Hydrogen in a hard sphere with a field gradient

In atomic units and without spin, H = ½p² − 1/r + 20(2z² − x² − y²) in the continuum ball r < 1, with ψ = 0 at its wall. Enclose E, the lowest level with L_z = 1 and even parity in z. Levels are counted within that sector.

Bounds are rounded outwards (lower ones and floors down, upper ones up). Gaps come from the printed numbers.

Split off U = 20(2z² − x² − y²), which is at least −20 in the ball. The rest separates, and local energies bound its first levels:
level | orbital | at least | with U = −20
1 | 2p | 8.22 | −11.78
2 | 4f | 22.89 | 2.89
3 | 3p | 27.47 | 7.47
4 | 6h | 42.37 | 22.37

Try f = r(1 − r)Y(1, 1), where Y(ℓ, m) are normalized spherical harmonics with Condon–Shortley signs.
  (2z² − x² − y²)Y(1, 1) = r²[−(2/5)Y(1, 1) + (6√14/35)Y(3, 1)], and ⟨r²⟩ = 5/12.
With ⟨½p²⟩ = 21/2 and ⟨1/r⟩ = 7/4, E ≤ 10.5 − 1.75 − 10/3 ≤ 5.42, and the variance is 57.65. Temple's bound E ≥ ⟨H⟩ − variance/(ρ − ⟨H⟩) needs a floor ρ under level 2 but above ⟨H⟩, and 2.89 is too low.

To raise it, replace U by sU − 20(1 − s), so that every level rises with s. A floor ρ for one level then stays valid at larger s. There, each negative root of (H − ρ)v = μ(H − ρ)²v in a basis gives a floor ρ + 1/μ for one of the levels below (Lehmann). With 56 polynomials, and each s chosen beforehand from their Ritz values:
s | floor used | new floors, from level 1 | seconds, given the matrices
0.7 | 22.37 for level 4 | −0.61, 16.80, 21.44 | 0.004
0.95 | 21.44 for level 3 | 3.05, 20.87 | 0.003
With ρ = 20.87 as the floor for level 2, the single function f gives E ≥ 5.417 − 57.65/15.45 ≥ 1.6. Three orthogonal functions, each normalized, do better:
function | row of H | row of H² | coefficient
r(1 − r)Y(1, 1) | 5.42, 5.91, 0 | 86.98, 227.47, 104.54 | 15
r³(1 − r)Y(3, 1) | 5.91, 30.74, 13.08 | 227.47, 1496.92, 2382.08 | −4
r³(1 − r)(r − 3/4)Y(3, 1) | 0, 13.08, 69.54 | 104.54, 2382.08, 9210.59 | 1
That mixture has ⟨H⟩ ≈ 967.04/242 ≈ 4.00, ⟨H²⟩ ≈ 9514.97/242 ≈ 39.32 and variance 23.3, so 2.6 ≤ E ≤ 4.0.

Lehmann's lower bound is Temple's for the best mixture. Here it and Ritz's upper bound use polynomials in r, x, y and z that vanish at the wall, and Δ ≈ 17.9 is the distance to level 2.
degree | functions | Lehmann from 20.87 | Ritz | gap/Δ | seconds, given the matrices
2 | 1 | 1.6 | 5.5 | 0.22 | 0.003
3 | 2 | 3.4 | 5.3 | 0.11 | 0.003
4 | 4 | 3.55 | 4.02 | 0.026 | 0.003
5 | 6 | 3.73 | 3.87 | 0.0078 | 0.003
6 | 9 | 3.746 | 3.795 | 0.0027 | 0.004
8 | 16 | 3.7722 | 3.7765 | 2.4e-4 | 0.004
10 | 25 | 3.77571 | 3.77583 | 6.7e-6 | 0.004
12 | 36 | 3.7758181 | 3.7758194 | 7.3e-8 | 0.004
The first floor, 2.89, is below E itself.

The best function has ⟨2z² − x² − y²⟩ ≈ −0.286 (f has −0.167), and its largest weights are 0.9352 on Y(1, 1), 0.0627 on Y(3, 1), 0.0020 on Y(5, 1), 3.3e-5 on Y(7, 1) and 3.1e-7 on Y(9, 1) (uncertified).

Scaling the applied field:
factor | steps in s | level 2's floor before | after | lower | upper
0.1 | 1 | 20.89 | 23.23 | 7.9135 | 7.9136
0.3 | 1 | 16.89 | 23.56 | 7.1904 | 7.1905
0.7 | 1 | 8.89 | 22.80 | 5.3907 | 5.3908
1 | 2 | 2.89 | 20.87 | 3.7758 | 3.7759
1.3 | 3 | −3.11 | 20.39 | 1.9613 | 1.9614